Ground-state bootstrap of a soft mode with two components

On the whole of ℝ², with ħ = 1, H = ½(p_x² + p_y²) + V and
  V = 0.25(x² + y²) + (x² + y²)² + 2x²y² − (x³ − 3xy²) + 0.5x.
Bound the ground energy E₀ on both sides.

Bounds, including derived ones, are rounded outwards (lower ones down, upper ones up). Widths, growth factors and percentages come from the printed numbers, and keep two significant digits.

Expanded, V = x⁴ + 4x²y² + y⁴ − x³ + 3xy² + 0.25x² + 0.25y² + 0.5x. The ground state is invariant under y → −y. The partial derivatives of V are
  V_x = 4x³ + 8xy² − 3x² + 3y² + 0.5x + 0.5
  V_y = 8x²y + 4y³ + 6xy + 0.5y
Stationarity, ⟨[H, O]⟩ = 0, gives
  O = xp_x: ⟨p_x²⟩ = 4⟨x⁴⟩ + 8⟨x²y²⟩ − 3⟨x³⟩ + 3⟨xy²⟩ + 0.5⟨x²⟩ + 0.5⟨x⟩
  O = yp_y: ⟨p_y²⟩ = 8⟨x²y²⟩ + 4⟨y⁴⟩ + 6⟨xy²⟩ + 0.5⟨y²⟩
  O = p_x: 4⟨x³⟩ + 8⟨xy²⟩ − 3⟨x²⟩ + 3⟨y²⟩ + 0.5⟨x⟩ + 0.5 = 0
So E₀ = ⟨ε⟩, with ε = 3x⁴ + 12x²y² + 3y⁴ − 2.5x³ + 7.5xy² + 0.5x² + 0.5y² + 0.75x.

Every state has ⟨O†O⟩ ≥ 0, and the ground state also has ⟨O†[H, O]⟩ ≥ 0, as O cannot lower its energy. For O = ∂_x + W, with a polynomial W, these are ⟨P⟩ ≥ 0 and ⟨N⟩ ≥ 0, where
  P = xV_x + W² − W_x, N = ½V_xx − 2WV_x + 0.5|∇W|², and likewise in the other variables.

From below:
  O = ∂_x + 0.5 + 1.7x − 0.7x² − 0.5y²: P₁ = 4.49x⁴ + 8.7x²y² + 0.25y⁴ − 5.38x³ + 1.3xy² + 2.69x² − 0.5y² + 3.6x − 1.45
  O = ∂_y + 1.7y + 2xy: P₂ = 12x²y² + 4y⁴ + 12.8xy² + 3.39y² − 2x − 1.7
  ε − 0.5P₁ − 0.5P₂ = 0.755x⁴ + 1.65x²y² + 0.875y⁴ + 0.19x³ + 0.45xy² − 0.845x² − 0.945y² − 0.05x + 1.575
This equals 1.23 + Σ vᵀGv, where the positive pivots of G's Gaussian elimination show that it is a sum of squares:
  v = (y², x², x, 1), G = [0.875, 0.69, 0.085, −0.5135; 0.69, 0.755, 0.095, −0.46; 0.085, 0.095, 0.075, −0.025; −0.5135, −0.46, −0.025, 0.345], pivots ≈ 0.88, 0.21, 0.063, 0.013
  v = (xy, y), G = [0.27, 0.14; 0.14, 0.082], pivots ≈ 0.27, 0.0094
Hence E₀ ≥ 1.23.

From above:
  O = ∂_x + 3.2x: N₃ = −25.6x⁴ − 51.2x²y² + 19.2x³ − 19.2xy² + 2.8x² + 4y² − 6.2x + 5.37
  O = ∂_y + 3.6y: N₄ = −57.6x²y² − 28.8y⁴ − 43.2xy² + 4x² + 2.4y² + 3x + 6.73
  −ε − 0.15N₃ − 0.12N₄ + 0.12V_x = 0.84x⁴ + 2.592x²y² + 0.456y⁴ + 0.1x³ + 1.524xy² − 1.76x² − 1.028y² − 0.12x − 1.5531
This equals −2.65 + Σ vᵀGv:
  v = (y², x², x, 1), G = [0.456, 0.576, 0.063, −0.686; 0.576, 0.84, 0.05, −0.914; 0.063, 0.05, 0.068, −0.06; −0.686, −0.914, −0.06, 1.0969], pivots ≈ 0.46, 0.11, 0.052, 0.035
  v = (xy, y), G = [1.44, 0.699; 0.699, 0.344], pivots ≈ 1.4, 0.0047
Hence E₀ ≤ 2.65.

Give weight 1 to x and y and weight 2 to each momentum. Both conditions, for all O up to a total weight, and stationarity, for products of two such O, form a semidefinite program in the moments. Its least and greatest ⟨H⟩ bound E₀, and its duals are checked exactly. The width between the bounds is relative to the zero-point energy, E₀ − min V ≈ 1.76.

constraints | free moments | lower | upper | width | seconds
⟨V⟩ with position moments only | 8 | −0.1139 | none | — | 0.02
weight 2, without ⟨O†[H, O]⟩ ≥ 0 | 7 | 1.31 | none | — | 0.02
weight 2 (8 operators) | 10 | 1.31 | 2.43 | 0.64 | 0.04
weight 3 (16 operators) | 20 | 1.6416 | 1.704 | 0.035 | 0.07
weight 4 (30 operators) | 30 | 1.649517 | 1.6506 | 6.2×10⁻⁴ | 0.2
weight 5 (50 operators) | 48 | 1.64956652 | 1.6495684 | 1.1×10⁻⁶ | 0.7
weight 6 (80 operators) | 65 | 1.64956661 | 1.64956662 | 5.7×10⁻⁹ | 3

Trial states give E₀ ≤ 1.679 (Hartree product) and E₀ ≤ 1.64956662 (44 oscillator states a variable). The bootstrap's upper bound passes the first at weight 4.

With constraints left out at weight 4, each bound's distance from the opposite end of the best interval, [1.64956661, 1.64956662], grows by the factor in brackets:

restriction | lower | upper
momenta appear in no product | 1.632 (×350) | 2.37 (×700)
⟨O†O⟩ only without momenta | 1.44 (×4200) | 1.80 (×150)
⟨O†[H, O]⟩ ≥ 0 only to weight 3, stationarity kept | 1.6439 (×110) | 1.703 (×52)
⟨O†O⟩ only to weight 3 | 1.6474 (×44) | 1.670 (×20)
no O of weight 4 acts on x | 1.6456 (×80) | 1.678 (×28)

The same constraints bound other means. The further columns are uncertified.

mean of | certified at weight 4 | a loose optimum at weight 2, without ⟨O†[H, O]⟩ ≥ 0 | Hartree product state
x | [−0.10029, −0.09940] | −0.10 | −0.12
x² | [0.23652, 0.23720] | 0.27 | 0.23
y² | [0.24928, 0.25003] | 0.34 | 0.24
x²y² | [0.05487, 0.05508] | 0.016 | 0.056
x⁴ | [0.15587, 0.15656] | 0.17 | 0.15
p_x² | [1.1533, 1.1554] | 0.95 | 1.18

The covariance of x² and y² is in [−0.00444, −0.00387], so they are anticorrelated. A Gaussian with variances 0.21 and 0.24, centred at (−0.11, 0), gives E₀ ≤ 1.7018, above the best upper bound by 3.0% of the zero-point energy. The harmonic approximation min V + ½Σω, with min V ≈ −0.114 and ω ≈ 1.07, 2.19, gives 1.516, which is provably too low.